Particular solutions in a convex quadrilateral

The vertices are A(0, 0), B(4, 3), C(1, 3) and D(0, 1), anticlockwise. Enclose the lowest eigenvalues of the continuum −∇² with hard walls.

Bounds are rounded outwards (lower ones down, upper ones up), and the relative error ε is rounded up.

In polar coordinates about a corner, with θ = 0 on the next side and continuous across the polygon, write [ν] = J_ν(2.38r) sin νθ. If ν is a multiple of 180°/angle, this vanishes on both adjacent sides. The sum u of the terms below solves −∇²u = 2.38²u exactly, and is fitted to be small on the walls. Every fit starts from an accurate finite-element estimate of the level.

corner | angle | terms | r, θ at (1.4, 2) | value there
A | 53.13° | none | 2.441, 18.1° | 0
B | 36.87° | 0.01[4.882] | 2.786, 21.0° | 0.0036
C | 116.57° | 1.93[1.544] + 0.18[3.088] + 0.61[4.633] − 0.08[6.177] | 1.077, 48.4° | 0.9740
D | 153.43° | 0.14[1.173] + 0.02[2.346] + 0.07[3.519] − 0.03[4.693] − 0.04[5.866] | 1.720, 125.5° | 0.0209

side | u at its midpoint, corner by corner | proved bound on its size along the side
AB | 0.045 − 0.034 = 0.011 | 0.025
BC | −0.0022 | 0.013
CD | −0.0001 | 0.0023
DA | −0.0008 − 0.0016 = −0.0024 | 0.0053

On the disc of radius 0.75 about (1.4, 2), the angular mean of u is 0.9985 J₀(2.38r), whose square integrates to 0.9985²π×0.75²(J₀² + J₁²), with J₀ = 0.3487 and J₁ = 0.5812 at the rim. So ‖u‖ ≥ 0.899. Then ε = (wall maximum)√area/‖u‖ ≤ 0.025√5/0.899 ≤ 0.063, and Moler–Payne puts a level between 2.38²/(1 ± ε), in [5.32, 6.05]. It is λ₁, since finite elements prove λ₂ ≥ 9.69. Longer sums, with the wavenumber refitted, give:

terms | relative error ε | lower | upper | time
16 | 0.0075 | 5.615 | 5.701 | 0.2 s
24 | 0.0013 | 5.650 | 5.665 | 0.3 s
32 | 9.0×10⁻⁵ | 5.6571 | 5.6582 | 0.3 s
40 | 4.8×10⁻⁵ | 5.65737 | 5.65792 | 0.4 s
48 | 2.0×10⁻⁵ | 5.65753 | 5.65777 | 0.5 s

With one corner left out and all 32 terms placed at the others, ε is 0.018 without C (ν = 1.544), 0.0075 without D (ν = 1.173), 0.00017 without A (ν = 3.388) and 6.3×10⁻⁵ without B (ν = 4.882).

Higher levels are enclosed in the same way, and numbered by finite-element bounds on their neighbours.

level | the one before ≤ | the next ≥ | ε, 48 terms | enclosure
2 | 5.66 | 13.5 | 4.6×10⁻⁵ | 9.77152 to 9.77243
3 | 9.78 | 17.5 | 3.1×10⁻⁵ | 13.74176 to 13.74262
4 | 13.8 | 18.9 | 0.00025 | 17.8439 to 17.8530